Temple's inequality for a lattice exciton on an open chain of four sites

The bonds ⟨ij⟩ are 1–2, 2–3, 3–4. An electron hops with amplitude −t and a hole with −t′. They have energy U on the same site and V on bonded sites. Enclose the lowest eigenvalue E₀ for
  (a) t = 1; t′ = 1 on 2–3 and 4 elsewhere; U = −2; V = 0
  (b) t = 1; t′ = 2; U = −4; V = 0
  (c) t = 2; t′ = 4; U = −3; V = −1

Bounds on energies and overlaps are rounded outwards (lower ones down, upper ones up). Percentages come from the rounded numbers as printed.

(a) Let ψ depend on the particles' sites, in the order named. No off-diagonal element is positive, so by Perron–Frobenius some ground state is nonnegative and has every symmetry. Up to the site permutation (1 4)(2 3), the amplitudes (with their weights) are ψ₁ on [1,1] (2), ψ₂ on [1,2] (2), ψ₃ on [1,3] (2), ψ₄ on [1,4] (2), ψ₅ on [2,1] (2), ψ₆ on [2,2] (2), ψ₇ on [2,3] (2), ψ₈ on [2,4] (2). The weight w counts the configurations that share an amplitude. H is symmetric for the squared norm Σ wψ², and ⟨H⟩ = Σ wψ(Hψ)/Σ wψ². On the amplitudes, H acts as
  (Hψ)₁ = −2ψ₁ − 4ψ₂ − ψ₅
  (Hψ)₂ = −4ψ₁ − ψ₃ − ψ₆
  (Hψ)₃ = −ψ₂ − 4ψ₄ − ψ₇
  (Hψ)₄ = −4ψ₃ − ψ₈
  (Hψ)₅ = −ψ₁ − 4ψ₆ − ψ₈
  (Hψ)₆ = −ψ₂ − 4ψ₅ − 2ψ₆ − 2ψ₇
  (Hψ)₇ = −ψ₃ − 2ψ₆ − 4ψ₈
  (Hψ)₈ = −ψ₄ − ψ₅ − 4ψ₇

Delete row and column 6. What is left maps (5, 4, 4, 4, 2, 3, 3) to (−28, −24, −23, −19, −8, −16, −18), so none of its levels is below the smallest entry-by-entry ratio of the second vector to the first (Barta). By interlacing, the second level of these equations is at least β = −6. Then ⟨(H − E₀)(H − β)⟩ ≥ 0 gives E₀ ≥ ⟨H⟩ − σ²/(β − ⟨H⟩), for a state of variance σ² with ⟨H⟩ < β (Temple), while E₀ ≤ ⟨H⟩.

ψ = (2, 2, 1, 1, 3, 4, 3, 2) has Hψ = (−15, −13, −9, −6, −20, −28, −17, −16), and
  ⟨ψ|ψ⟩ = 8 + 8 + 2 + 2 + 18 + 32 + 18 + 8 = 96
  ⟨ψ|Hψ⟩ = −60 − 52 − 18 − 12 − 120 − 224 − 102 − 64 = −652
  ⟨Hψ|Hψ⟩ = 450 + 338 + 162 + 72 + 800 + 1568 + 578 + 512 = 4480
So ⟨H⟩ = −652/96 = −163/24 ≤ −6.7916 and σ² = 4480/96 − (652/96)² ≈ 0.5399. In terms of the three sums, Temple's bound is (β⟨ψ|Hψ⟩ − ⟨Hψ|Hψ⟩)/(β⟨ψ|ψ⟩ − ⟨ψ|Hψ⟩), so E₀ ≥ [−6·(−652) − 4480]/[−6·96 + 652] = −142/19 ≥ −7.4737.

ψ = (9, 8, 5, 4, 11, 15, 10, 8) has Hψ = (−61, −56, −34, −28, −77, −102, −67, −55), and
  ⟨ψ|ψ⟩ = 162 + 128 + 50 + 32 + 242 + 450 + 200 + 128 = 1392
  ⟨ψ|Hψ⟩ = −1098 − 896 − 340 − 224 − 1694 − 3060 − 1340 − 880 = −9532
  ⟨Hψ|Hψ⟩ = 7442 + 6272 + 2312 + 1568 + 11858 + 20808 + 8978 + 6050 = 65288
So ⟨H⟩ = −9532/1392 = −2383/348 ≤ −6.8477 and σ² = 65288/1392 − (9532/1392)² ≈ 0.0113. Then E₀ ≥ [−6·(−9532) − 65288]/[−6·1392 + 9532] = −2024/295 ≥ −6.8611. This state's squared overlap with the ground state is at least (β − ⟨H⟩)/(β − E₀) (Eckart), and so by the lower bound at least 0.984.

Hence −6.8611 ≤ E₀ ≤ −6.8477, a gap of 0.28% of the trial energy's depth below the best unsymmetrized configuration (at −2). Numerically (uncertified) E₀ ≈ −6.8492, so the lower bound has 89% of the slack.

(b) Now
  (Hψ)₁ = −4ψ₁ − 2ψ₂ − ψ₅
  (Hψ)₂ = −2ψ₁ − 2ψ₃ − ψ₆
  (Hψ)₃ = −2ψ₂ − 2ψ₄ − ψ₇
  (Hψ)₄ = −2ψ₃ − ψ₈
  (Hψ)₅ = −ψ₁ − 2ψ₆ − ψ₈
  (Hψ)₆ = −ψ₂ − 2ψ₅ − 4ψ₆ − 3ψ₇
  (Hψ)₇ = −ψ₃ − 3ψ₆ − 2ψ₈
  (Hψ)₈ = −ψ₄ − ψ₅ − 2ψ₇

Delete row and column 6. What is left maps (5, 3, 2, 1, 2, 1, 1) to (−28, −14, −9, −5, −6, −4, −5), so β = −28/5.

ψ = (2, 1, 1, 0, 2, 4, 2, 1) has Hψ = (−12, −10, −4, −3, −11, −27, −15, −6), and
  ⟨ψ|ψ⟩ = 8 + 2 + 2 + 8 + 32 + 8 + 2 = 62
  ⟨ψ|Hψ⟩ = −48 − 20 − 8 − 44 − 216 − 60 − 12 = −408
  ⟨Hψ|Hψ⟩ = 288 + 200 + 32 + 18 + 242 + 1458 + 450 + 72 = 2760
So ⟨H⟩ = −408/62 = −204/31 ≤ −6.5806 and σ² = 2760/62 − (408/62)² ≈ 1.2112. Then E₀ ≥ [−(28/5)·(−408) − 2760]/[−(28/5)·62 + 408] = −297/38 ≥ −7.8158.

ψ = (5, 4, 3, 1, 5, 13, 7, 3) has Hψ = (−33, −29, −17, −9, −34, −87, −48, −20), and
  ⟨ψ|ψ⟩ = 50 + 32 + 18 + 2 + 50 + 338 + 98 + 18 = 606
  ⟨ψ|Hψ⟩ = −330 − 232 − 102 − 18 − 340 − 2262 − 672 − 120 = −4076
  ⟨Hψ|Hψ⟩ = 2178 + 1682 + 578 + 162 + 2312 + 15138 + 4608 + 800 = 27458
So ⟨H⟩ = −4076/606 = −2038/303 ≤ −6.7260 and σ² = 27458/606 − (4076/606)² ≈ 0.0702. Then E₀ ≥ [−(28/5)·(−4076) − 27458]/[−(28/5)·606 + 4076] ≥ −6.7884. This state's squared overlap with the ground state is at least 0.947.

Hence −6.7884 ≤ E₀ ≤ −6.7260, a gap of 2.3% of the trial energy's depth below the best unsymmetrized configuration (at −4). Numerically E₀ ≈ −6.7332, so the lower bound has 88% of the slack.

(c) Now
  (Hψ)₁ = −3ψ₁ − 4ψ₂ − 2ψ₅
  (Hψ)₂ = −4ψ₁ − ψ₂ − 4ψ₃ − 2ψ₆
  (Hψ)₃ = −4ψ₂ − 4ψ₄ − 2ψ₇
  (Hψ)₄ = −4ψ₃ − 2ψ₈
  (Hψ)₅ = −2ψ₁ − ψ₅ − 4ψ₆ − 2ψ₈
  (Hψ)₆ = −2ψ₂ − 4ψ₅ − 3ψ₆ − 6ψ₇
  (Hψ)₇ = −2ψ₃ − 6ψ₆ − ψ₇ − 4ψ₈
  (Hψ)₈ = −2ψ₄ − 2ψ₅ − 4ψ₇

Delete row and column 6. What is left maps (3, 3, 3, 2, 2, 2, 2) to (−25, −27, −24, −16, −12, −16, −16), so β = −9.

ψ = (2, 2, 2, 1, 2, 4, 3, 2) has Hψ = (−18, −26, −18, −12, −26, −42, −39, −18), and
  ⟨ψ|ψ⟩ = 8 + 8 + 8 + 2 + 8 + 32 + 18 + 8 = 92
  ⟨ψ|Hψ⟩ = −72 − 104 − 72 − 24 − 104 − 336 − 234 − 72 = −1018
  ⟨Hψ|Hψ⟩ = 648 + 1352 + 648 + 288 + 1352 + 3528 + 3042 + 648 = 11506
So ⟨H⟩ = −1018/92 = −509/46 ≤ −11.0652 and σ² = 11506/92 − (1018/92)² ≈ 2.6262. Then E₀ ≥ [−9·(−1018) − 11506]/[−9·92 + 1018] = −1172/95 ≥ −12.3369.

ψ = (5, 7, 6, 3, 8, 14, 12, 6) has Hψ = (−59, −79, −64, −36, −86, −160, −132, −70), and
  ⟨ψ|ψ⟩ = 50 + 98 + 72 + 18 + 128 + 392 + 288 + 72 = 1118
  ⟨ψ|Hψ⟩ = −590 − 1106 − 768 − 216 − 1376 − 4480 − 3168 − 840 = −12544
  ⟨Hψ|Hψ⟩ = 6962 + 12482 + 8192 + 2592 + 14792 + 51200 + 34848 + 9800 = 140868
So ⟨H⟩ = −12544/1118 = −6272/559 ≤ −11.2200 and σ² = 140868/1118 − (12544/1118)² ≈ 0.1108. Then E₀ ≥ [−9·(−12544) − 140868]/[−9·1118 + 12544] ≥ −11.2700. This state's squared overlap with the ground state is at least 0.977.

Hence −11.2700 ≤ E₀ ≤ −11.2200, a gap of 0.61% of the trial energy's depth below the best unsymmetrized configuration (at −3). Numerically E₀ ≈ −11.2277, so the lower bound has 85% of the slack.